A polyomino of 13 squares in the magnetic field B = 1.5

· · ■ ■ ■
■ ■ ■ ■ ■
■ ■ ■ ■ ·
■ · · · ·

These unit squares have the origin at the picture's lower left corner. Bound the lowest eigenvalue λ₁ of the continuum (−i∇ − A)², with curl A = B and hard walls.

Bounds, including that on |A|, are rounded outwards (lower ones down, upper ones up). Percentages come from the printed bounds.

The flux is 1.5×13/2π = 3.10 quanta. Take A = B(0.1x − 0.6y + 1, 0.4x − 0.1y − 0.7).

hull corner | A/B | squared
(5, 2) | (0.3, 1.1) | 1.3
(5, 4) | (−0.9, 0.9) | 1.62
(2, 4) | (−1.2, −0.3) | 1.53
(0, 3) | (−0.8, −1) | 1.64
(0, 0) | (1, −0.7) | 1.49
(1, 0) | (1.1, −0.3) | 1.3
(4, 1) | (0.8, 0.8) | 1.28

So |A| ≤ 1.29B, and by the triangle inequality no √λₙ moves faster than 1.29 per unit of B. If the bound so carried for level n exceeds Ritz value n − 1, Lehmann–Goerisch restores tight lower bounds below n. Each step thus spends at least one level. At B = 0, where Lehmann–Goerisch starts the chain from Liu's bound on a higher level, 2.2300 ≤ λ₁ ≤ 2.2303. Each row carries one bound to the next field, checks it against the Ritz value below it, and encloses λ₁ there.

at the old B | new B | carried bound | Ritz | λ₁
λ₂₁ ≥ 26.47 | 0.12 | (√26.47 − 0.1548)² ≥ 24.90 | λ₂₀ ≤ 24.73 | 2.232 to 2.233
λ₁₉ ≥ 24.26 | 0.15 | (√24.26 − 0.0387)² ≥ 23.88 | λ₁₈ ≤ 23.69 | 2.233 to 2.234
λ₁₈ ≥ 23.46 | 0.21 | (√23.46 − 0.0774)² ≥ 22.71 | λ₁₇ ≤ 22.52 | 2.236 to 2.237
λ₁₇ ≥ 22.35 | 0.36 | (√22.35 − 0.1935)² ≥ 20.55 | λ₁₆ ≤ 20.48 | 2.248 to 2.249
λ₁₆ ≥ 20.34 | 0.4 | (√20.34 − 0.0516)² ≥ 19.87 | λ₁₅ ≤ 19.75 | 2.252 to 2.253
λ₁₅ ≥ 19.66 | 0.45 | (√19.66 − 0.0645)² ≥ 19.09 | λ₁₄ ≤ 18.94 | 2.258 to 2.259
λ₁₄ ≥ 18.85 | 0.54 | (√18.85 − 0.1161)² ≥ 17.85 | λ₁₃ ≤ 17.77 | 2.271 to 2.272
λ₁₃ ≥ 17.67 | 0.64 | (√17.67 − 0.129)² ≥ 16.60 | λ₁₂ ≤ 16.46 | 2.287 to 2.288
λ₁₂ ≥ 16.39 | 0.81 | (√16.39 − 0.2193)² ≥ 14.66 | λ₁₁ ≤ 14.52 | 2.322 to 2.323
λ₁₁ ≥ 14.47 | 0.88 | (√14.47 − 0.0903)² ≥ 13.79 | λ₁₀ ≤ 13.70 | 2.338 to 2.339
λ₁₀ ≥ 13.65 | 0.94 | (√13.65 − 0.0774)² ≥ 13.08 | λ₉ ≤ 13.00 | 2.353 to 2.355
λ₉ ≥ 12.97 | 1.1 | (√12.97 − 0.2064)² ≥ 11.52 | λ₈ ≤ 11.47 | 2.399 to 2.400
λ₈ ≥ 11.36 | 1.19 | (√11.36 − 0.1161)² ≥ 10.59 | λ₇ ≤ 10.47 | 2.427 to 2.428
λ₇ ≥ 10.42 | 1.22 | (√10.42 − 0.0387)² ≥ 10.17 | λ₆ ≤ 10.09 | 2.437 to 2.438
λ₆ ≥ 9.988 | 1.49 | (√9.988 − 0.3483)² ≥ 7.907 | λ₅ ≤ 7.849 | 2.537 to 2.538
λ₅ ≥ 7.799 | 1.5 | (√7.799 − 0.0129)² ≥ 7.727 | λ₄ ≤ 6.974 | 2.54139 to 2.54168

After 16 steps with 1476 quintic functions (3.3 s), 2.54139 ≤ λ₁ ≤ 2.54168, a width of 0.093% of the magnetic shift, which is about 2.54168 − 2.2300 = 0.31168. Also 3.694 ≤ λ₂ ≤ 3.696 and 5.034 ≤ λ₃ ≤ 5.035. The Landau bound λ₁ ≥ B reaches 59% of λ₁, and the diamagnetic bound, which is the field-free 2.2300, reaches 88%. Uncertified, the field-free state has the position covariance C ≈ [0.565, 0.173; 0.173, 0.294], so its shift B² det C/tr C ≈ 0.357 in the best linear gauge is 1.15 times the true one.